Ground-state conditions on ⟨X⟩ for the transverse-field Ising ferromagnet on a modulated square lattice, J = (−0.5, −0.6, −1), h = 2

Spins 1/2 with Pauli matrices X, Y, Z sit on an infinite square lattice with a periodic pattern of couplings. Its 2D cell has eight sites (A1 to A8), and A6(0,−1) is A6 shifted by (0,−1) cells. Each cell's 16 bonds form three symmetry classes:
class 1, J₁ = −0.5: A1–A2, A3–A4, A5–A7, A6–A8 (making dimers)
class 2, J₂ = −0.6: A1–A6(0,−1), A1–A7, A2–A5(−1,0), A2–A8, A3–A6, A3–A7(0,1), A4–A5, A4–A8(1,0) (making squares)
class 3, J₃ = −1: A1–A4, A2–A3, A5–A6(1,−1), A7–A8(1,−1) (making dimers)
H = Σ J ZᵢZⱼ − h Σ Xᵢ counts each bond once, with h = 2. Bound x, the mean of ⟨X⟩ over the sites, from both sides, for every periodic state that has the least energy per site, e.

Bounds and ranges are rounded outwards (lower ends down, upper ends up). Widths and percentages come from the printed numbers.

Let z₁, z₂, z₃ be the means of ⟨ZZ⟩ over each class and x that of ⟨X⟩ over the sites. Then e = −0.25 z₁ − 0.6 z₂ − 0.5 z₃ − 2x. A ground state is stationary, ⟨[H, O]⟩ = 0 for any local O. It is also stable, ⟨P†[H, P]⟩ ≥ 0, as no local operator P can lower its energy (Bratteli–Kishimoto–Robinson). Both conditions are linear in the state, so they survive averaging over symmetries.

Call A1 site 0 and its neighbours A2, A7, A6(0,−1), A4 sites 1 to 4. Then
  [H, Z₀]/2i = 2Y₀
  [H, Y₀]/2i = −2Z₀ + 0.5 X₀Z₁ + 0.6 X₀Z₂ + 0.6 X₀Z₃ + X₀Z₄
For P = aZ₀ + ibY₀, stability reads a²(2x) + 2ab(2) + b²(2x + 0.5 z₁ + 1.2 z₂ + z₃) ≥ 0 for all real a and b. So x > 0 and, since |⟨ZZ⟩| ≤ 1, the determinant gives 2x² + 2.7 x ≥ 2. That alone proves x ≥ 0.531.
Stationarity of Y₀Z₁, with equivalent strings merged, is
  0.5 x + 2⟨Y₀Y₁⟩ − 2z₁ + 0.6 ⟨X₀Z₁Z₂⟩ + 0.6 ⟨X₀Z₁Z₃⟩ + ⟨X₀Z₁Z₄⟩ = 0.

Any state bounds e from above. These repeat a unit along the given cell vectors, perhaps with commuting or disjoint gates on top, so that interval arithmetic can evaluate them on the infinite lattice.
optimized unit | repeated by | e ≤
eight unentangled spins | (1,0) (0,1) | −2.0907
eight spins with 16 commuting gates exp(−iθSᶻSᶻ), one a bond, in local axes | (1,0) (0,1) | −2.1308
one 16-site cluster | (1,1) (1,−1) | −2.1250
one 16-site cluster joined by four 4-site gates | (1,0) (0,2) | −2.1369

The matrix ⟨P†Q⟩ over any list of operators is positive semidefinite in every state. A ground state averaged over symmetries keeps its energy, so entries can be equated under translations and 8 point operations, and many vanish or coincide by spin symmetries and time reversal. Optimizing over the remaining entries, or moments, is a semidefinite program, whose dual certificate is verified in interval arithmetic. The list is centred on A1, with 1 included, and reach is the sum of an operator's sites' distances from the centre, in bonds. This positivity uses X, Y, Z to reach 2 (39); H's own bond strings to reach 1 (4); other Pauli strings on bonds to reach 1 (32); products of spins two steps apart to reach 2 (126). Stability uses X, Y, Z to reach 1 (15); bond strings to reach 1 (36). The equations come from those short products O of two listed operators whose commutator needs no new moment. Each row minimizes and maximizes x, and also e where no trial energy is assumed.
row | constraints | moments | equations | x | width, of the possible 2 | e | seconds for x
1 | positivity, and e at most the unentangled state's | 1290 | 0 | 0.597 to 0.987 | 20% | ≥ −2.1621 | 2
2 | positivity, and e at most the best trial state's | 1290 | 0 | 0.701 to 0.949 | 12% | ≥ −2.1621 | 3
3 | positivity and stationarity, with no trial state | 1290 | 48 | −0.937 to 0.937 | 94% | −2.1618 to 2.1618 | 2
4 | row 3, and stability for P on one site | 1290 | 48 | 0.716 to 0.937 | 11% | −2.1618 to −2.0082 | 3
5 | row 3, and stability for sums of one-site operators | 1290 | 48 | 0.741 to 0.937 | 9.8% | −2.1618 to −2.0860 | 2
6 | row 5, with bond strings in those sums | 1290 | 48 | 0.806 to 0.937 | 6.6% | −2.1618 to −2.1192 | 3
7 | row 6 without stationarity | 1290 | 0 | 0.802 to 0.940 | 6.9% | −2.1620 to −2.1175 | 2
8 | row 6, and e at most the best trial state's | 1290 | 48 | 0.806 to 0.921 | 5.8% | ≥ −2.1618 | 2
9 | row 8 with longer lists | 3428 | 448 | 0.815 to 0.920 | 5.3% | ≥ −2.1542 | 55

Row 9 takes H's own bond strings to reach 3 (16); three-spin products to reach 2 (162) for positivity and X, Y, Z to reach 3 (75) for stability. The trial energy alone (row 2) leaves a window of 0.248, stability and stationarity alone (row 6) leave 0.131, and together (row 8) they leave 0.115. With no wavefunction at all, the conditions prove e ≤ −2.1192, which beats the unentangled state but not the best one.

The rows' certificates aren't printed. Row 9 gives the best lower bound on e, and a trial state the best upper one. So −2.1542 ≤ e ≤ −2.1369, which is 0.0462 to 0.0635 below the unentangled state's −2.0907. Quantum Monte Carlo on 800 sites at temperature 1/10 gives an uncertified −2.1414 ± 0.0005, 74% of the way from the lower bound to the upper.
The result is 0.815 ≤ x ≤ 0.920, from row 9. The unentangled state has 0.741, which is ruled out, and the best trial state has 0.843. Row 8 also bounds other symmetry-averaged means:
mean | proved range
z₁ | 0.169 to 0.372
z₂ | 0.184 to 0.381
z₃ | 0.275 to 0.428
ZZ on A1–A3 (2 steps apart) | 0.098 to 0.343
ZZ on A1–A5 (2 steps apart) | 0.097 to 0.340
ZZ on A1–A6 (3 steps apart) | −0.021 to 0.349

At other fields, row 6 needs no trial state to give:
h | x | e | width of e's range, relative to its lower end
0.5 | 0.186 to 0.703 | −1.3967 to −0.7283 | 48%
1 | 0.380 to 0.820 | −1.5404 to −1.1880 | 23%
1.5 | 0.589 to 0.895 | −1.7922 to −1.6479 | 8.1%
2.5 | 0.932 to 0.959 | −2.6121 to −2.5995 | 0.48%
3 | 0.963 to 0.972 | −3.0885 to −3.0833 | 0.17%
4 | 0.982 to 0.985 | −4.0638 to −4.0623 | 0.037%